The magnetization curve of the spin-(½, 3/2) Heisenberg two-leg ladder

Each cell n ∈ ℤ has spins aₙ and bₙ of lengths ½ and 3/2 (ħ = 1), and

H = H₀ − h Sᶻ_total, with H₀ = Σₙ [aₙ·aₙ₊₁ + bₙ·bₙ₊₁ + 0.5 aₙ·bₙ].

Bound M, the ground state's Sᶻ per cell, for h ≥ 0.

Bounds on energies, M and h are rounded outwards (lower ones down, upper ones up). Widths come from the printed bounds.

Let e(h) be the ground-state energy per cell. At h = 4, the translates of

K = a₂·a₃ + 0.5 b₁·b₂ + 0.5 b₂·b₃ + 0.5 a₂·b₂ − 3.4 aᶻ₂ − 0.6 aᶻ₃ − 0.8 bᶻ₁ − 2.4 bᶻ₂ − 0.8 bᶻ₃

add up to H. The lowest sectors of K begin at −5.945 for total Sᶻ = ½ (46 states), −6.183 for 3/2 (38), −6.257 for 5/2 (25) and −6.229 for 7/2 (13). So e(4) ≥ −6.257.

Below, L ≤ e comes in the same way from clusters of up to eight spins, with optimized weights. These are separate certificates, which are not printed, and L(4) = −6.142 improves on the bound from K. A matrix-product state with ⟨H₀⟩ ≤ ε and magnetization m (both rounded safely) gives e ≤ U = ε − hm, rounded up. Reversing all spins shows that M ≥ 0 for h > 0. A ground state at h is a trial state at h′, so (h′ − h)M ≤ U(h) − L(h′), and the best h′ on each side gives the last column. A cluster certificate proves M = 2 for h > 6.303.

h | ε | m | U | L | proved M
0 | −3.5479 | 0 | −3.5479 | −3.725 | within ±0.28
0.5 | −3.5157 | 0.1168 | −3.5741 | −3.736 | 0 to 0.42
1 | −3.3995 | 0.2708 | −3.6703 | −3.827 | 0 to 0.57
1.5 | −3.1894 | 0.4386 | −3.8473 | −3.985 | 0.11 to 0.74
2 | −2.8775 | 0.6166 | −4.1107 | −4.235 | 0.28 to 0.92
2.5 | −2.4649 | 0.8 | −4.4649 | −4.585 | 0.47 to 1.07
3 | −1.9814 | 0.976 | −4.9094 | −5.022 | 0.67 to 1.24
3.5 | −1.4647 | 1.1352 | −5.4379 | −5.531 | 0.85 to 1.36
4 | −0.9185 | 1.2809 | −6.0421 | −6.142 | 1.02 to 1.50
4.5 | −0.3281 | 1.4199 | −6.7176 | −6.792 | 1.18 to 1.61
5 | 0.323 | 1.557 | −7.462 | −7.539 | 1.34 to 1.73
5.5 | 1.0376 | 1.6931 | −8.2744 | −8.326 | 1.48 to 1.86
6 | 1.8627 | 1.8365 | −9.1563 | −9.201 | 1.66 to 1.94
6.5 | 2.875 | 2 | −10.125 | −10.125 | 2

The trial magnetization rises at every step of this grid until it saturates.

At h = 3, the rows 2 and 4 give (−4.235 + 4.9094)/1 ≤ M ≤ (−4.9094 + 6.142)/1. That interval depends on the cluster (a run of sites in the order a₁, b₁, a₂, …) as follows. The row b₁…b₃ beats the −6.257 of K on the same cluster, because K has simple weights in place of the optimal ones.

best of up to three clusters of each length, by the sum of both L | L(2) | L(4) | M(3) | width, as a part of saturation | time
a₁…b₂ | −4.802 | −6.455 | 0.10 to 1.55 | 73% | 0.07 s
b₁…b₃ | −4.386 | −6.226 | 0.52 to 1.32 | 40% | 0.2 s
a₁…b₃ | −4.336 | −6.22 | 0.57 to 1.32 | 38% | 0.5 s
b₁…b₄ | −4.249 | −6.144 | 0.66 to 1.24 | 29% | 2 s
first table (up to 8 spins) | −4.235 | −6.142 | 0.67 to 1.24 | 29% | 2 s

The rounded table can't prove an exactly flat plateau, but it limits how wide one can be. A state of magnetization M has ⟨H₀⟩ ≥ L + hM for every row of the first table. To be a ground state it must lie at or below every trial energy, which is possible only between the fields listed here for chosen values of M.

M | ⟨H₀⟩ ≥ | lowest h | highest h
0 | −3.725 | 0 | (−3.3995 + 3.725)/0.2708 ≤ 1.21
1 | −2.022 | (−2.022 + 2.8775)/(1 − 0.6166) ≥ 2.23 | (−0.9185 + 2.022)/(1.2809 − 1) ≤ 3.93